A screened interlayer exciton in a magnetic field

For layers 3 apart with screening length r₀ = 1, the attraction is modelled as v = ∫₀^∞ e^(−t) dt/√(r² + 9 + t²). In excitonic units the relative motion in the continuum plane has H = −½∇² + V, with V = −v + 0.00125r² for equal masses and zero pseudomomentum in a field B = 0.1. Enclose E, the second level with angular momentum m = 0.

Bounds are rounded outwards (lower ones down, upper ones up), and coefficients so as to lower each tangent and raise the parabola. Gaps and percentages come from the printed numbers.

Near 0, v ≈ 0.3102, and far out v ≈ 1/r − 5.5/r³. Since V ≥ −1/r, the Coulomb level with one node, n = 3/2, gives E ≥ −1²/(2·1.5²) = −2/9. V is convex in 1/r, so it lies above its tangent at r = 3.9, −0.0229 − 0.6035/r. Hence E ≥ −0.0229 − 0.6035²/(2·1.5²) ≥ −0.1039. V is concave in r², so it lies below the parabola −0.1942 + 0.002598r² that touches at r = 6.4. Its frequency is ω = √0.005196, so E ≤ −0.1942 + 3ω ≤ 0.0221.

Some values, each from the unrounded v:
r | r·v | V | tangent | parabola
0.2 | 0.0619 | −0.309 | −3.04 | −0.194
0.6 | 0.183 | −0.304 | −1.03 | −0.193
2 | 0.525 | −0.258 | −0.325 | −0.184
3 | 0.678 | −0.215 | −0.224 | −0.171
5 | 0.837 | −0.136 | −0.144 | −0.129
6 | 0.877 | −0.101 | −0.123 | −0.101
9 | 0.939 | −0.00308 | −0.0900 | 0.0162
20 | 0.987 | 0.451 | −0.0531 | 0.845
30 | 0.994 | 1.09 | −0.0430 | 2.14

Temple's E ≥ ⟨H⟩ − variance/(ρ − ⟨H⟩) needs a floor ρ under all but two levels of m = 0. The tangent at r = 5.8, with n = 5/2, gives 0.0902 − 1.15²/(2·2.5²) ≥ −0.0156, which is below E. Counting nodes in a staircase below V gives ρ = 0.116.

Lehmann's and Ritz's bounds from (1 + αr)exp(−αr), with a geometric sequence of α chosen afresh in each row. The moments (uncertified) are Ritz's, and the variance is that of the mixture with the highest Temple bound. Gaps are relative to the last ⟨v⟩.
functions | first α | ratio | ⟨r⟩ | ⟨v⟩ | variance | lower | upper | gap/⟨v⟩ | seconds, given the α
2 | 0.39 | 1.3 | 7.16 | 0.147 | 0.0049 | −0.036 | 0.013 | 0.31 | 0.2
3 | 0.54 | 1.2 | 6.31 | 0.157 | 8.4e-4 | −0.0091 | −0.0019 | 0.045 | 0.2
4 | 0.6 | 1.2 | 6.16 | 0.159 | 2.6e-4 | −0.0059 | −0.0036 | 0.014 | 0.05
6 | 0.5 | 1.2 | 6.02 | 0.160 | 3.3e-5 | −0.00496 | −0.00476 | 0.0013 | 0.06
9 | 0.6 | 1.2 | 6.01 | 0.160 | 1.4e-5 | −0.004852 | −0.004815 | 2.3e-4 | 0.09
13 | 0.3 | 1.2 | 6.01 | 0.160 | 9.8e-8 | −0.00482037 | −0.00481972 | 4.1e-6 | 0.1
18 | 0.4 | 1.2 | 6.01 | 0.160 | 2.1e-8 | −0.00481994 | −0.00481977 | 1.1e-6 | 0.09

So −0.00481994 ≤ E ≤ −0.00481977. Half of the variance comes from r < 6.7 with two functions, and from r < 17 with 18. Relative to ⟨v⟩, the earlier lower bounds fall short of the best upper one by 136% (Coulomb) and 62% (tangent).

Some low levels:
m, level | tangent | parabola | lower | upper
0, 1 | −0.2275 | −0.1594 | −0.17421 | −0.17420
1, 1 | −0.1039 | −0.0564 | −0.07167 | −0.07166
0, 2 | −0.1039 | 0.0221 | −0.00482 | −0.00481
2, 1 | −0.0156 | 0.0221 | 0.01024 | 0.01026
1, 2 | −0.0156 | 0.0895 | 0.06333 | 0.06335
0, 3 | −0.0156 | 0.1513 | 0.12050 | 0.12061
So 2p lies at least 0.0668 below 2s.